Do 3pσ and 4fσ cross in ClC²²⁺?

An electron in ℝ³ has H = −½Δ − 17/r_A − 6/r_B in atomic units, with A and B fixed R apart. In ξ = (r_A+r_B)/R and η = (r_B−r_A)/R, the level 3pσ has axial angular momentum m = 0, one node in ξ and one node in η, and 4fσ has m = 0, no node in ξ and 3 nodes in η (the names are those of the united atom). Are their energies E(R) ever equal?

Bounds are rounded outwards (lower ones down, upper ones up). The column "apart by at least" and the percentage come from the printed bounds.

3pσ starts from charge 23's 3p as −529/18 − 266.5R². 2sσ and 3pσ never cross, so at large R they end at −289/8 (n = 2 on A) and −289/18 (n = 3 on A), 3pσ with parabolic numbers n₁ = 1, n₂ = 1. There it is about −289/18 − 6/R.
4fσ starts from charge 23's 4f as −529/32 − 5.353R². 1sσ, 2pσ, 3dσ and 4fσ never cross, so at large R they end at −289/2 (n = 1 on A), −289/8 (n = 2 on A), −18 (n = 1 on B) and −289/18 (n = 3 on A), 4fσ with parabolic numbers n₁ = 0, n₂ = 2. There it is about −289/18 − 6/R − 54/(17R²).
These series put 3pσ lower at small R and 4fσ lower at large R.

With E = −2p²/R², 2r_Ar_B(H−E) is the sum of X = −∂(ξ²−1)∂ + p²(ξ²−1) − 23Rξ on ξ > 1 and Y = −∂(1−η²)∂ + p²(1−η²) − 11Rη on |η| < 1. 3pσ pairs X's second eigenvalue α with Y's second β, and 4fσ the lowest with the fourth. As α + β grows with p and vanishes at the level, a level is above a trial energy exactly when its α + β > 0 there. On Laguerre and Legendre series, X and Y are diagonal plus a sum of squares. Dropping the squares beyond a cut gives exact floors under α and β, and zeroing the coefficients beyond it gives ceilings.
At R = 0.7 and p = 2.3, 3pσ has α ≤ −7.7 and β ≤ 6.2, so α + β ≤ −1.5; 4fσ has α ≥ −15.0 and β ≥ 15.2, so α + β ≥ 0.2. So 3pσ < −2(2.3/0.7)² < 4fσ.
At R = 1 and p = 3.35, 3pσ has α ≥ −8.3 and β ≥ 8.9, so α + β ≥ 0.6; 4fσ has α ≤ −19.2 and β ≤ 18.9, so α + β ≤ −0.3. So 4fσ < −2(3.35/1)² < 3pσ.
Hence they cross between 0.7 and 1. At 1, cuts at N Laguerre and L Legendre terms give:
N | L | 4fσ | 3pσ | apart by at least | time
3 | 5 | [−25.8, −21.4] | [−23.7, −21.3] | overlap | 10 ms
3 | 7 | [−23.96, −23.23] | [−21.76, −21.66] | 1.47 | 10 ms
3 | 9 | [−23.32, −23.30] | [−21.69, −21.67] | 1.61 | 10 ms

Bisecting [0.7, 1], with cuts that enclose each level to 1/30 of their difference before rounding:
R | 3pσ | 4fσ | lower | N, L (each the larger of the two levels')
0.8 | [−22.97, −22.93] | [−22.12, −22.10] | 3pσ | 3, 8
0.9 | [−22.26, −22.24] | [−22.91, −22.89] | 4fσ | 3, 9
0.85 | [−22.577, −22.576] | [−22.552, −22.551] | 3pσ | 4, 10
0.88 | [−22.39, −22.37] | [−22.78, −22.77] | 4fσ | 3, 9
0.86 | [−22.51, −22.50] | [−22.64, −22.62] | 4fσ | 4, 9
0.855 | [−22.543, −22.542] | [−22.591, −22.590] | 4fσ | 4, 10
0.852 | [−22.5629, −22.5626] | [−22.5672, −22.5670] | 4fσ | 4, 10
A crossing lies in [0.85, 0.852], a range of 0.24%. The product RE falls as R grows, by the virial theorem, so the energy there is between 0.852×(−22.563)/0.85 ≥ −22.617 and 0.85×(−22.576)/0.852 ≤ −22.523, using long cuts for 3pσ's floor at 0.852 and its ceiling at 0.85.

There, uncertified, 3pσ has kinetic energy 16.7, ⟨ξ⟩ = 1.57 and ⟨η⟩ = 0.36 in its eigenfunctions of X and Y, and 4fσ has 29.3, 1.29 and −0.14, so the slopes differ by 12.6/0.850 ≈ 15. Both have m = 0, yet the non-crossing rule fails, because α is a further conserved quantity: about −7.66 for 3pσ and −17.0 for 4fσ.

Since RE falls, on a stretch [x, y] the difference 3pσ − 4fσ is at least (y × 3pσ's floor at y − x × 4fσ's ceiling at x)/y:
on [1.87, 2], (1.87×20.5 − 2×19)/2 ≥ 0.167;
on [1.73, 1.87], (1.73×21 − 1.87×19.2)/1.87 ≥ 0.227;
on [1.57, 1.73], (1.57×21.7 − 1.73×19.5)/1.73 ≥ 0.193;
on [1.4, 1.57], (1.4×22.5 − 1.57×19.8)/1.57 ≥ 0.263;
on [1.25, 1.4], (1.25×23 − 1.4×20.2)/1.4 ≥ 0.335;
on [1.13, 1.25], (1.13×23.3 − 1.25×20.7)/1.25 ≥ 0.363;
on [1.037, 1.13], (1.037×23.3 − 1.13×21.1)/1.13 ≥ 0.282;
on [1, 1.037], (1×23.3 − 1.037×21.5)/1.037 ≥ 0.968.
That excludes a crossing from 1 to 2.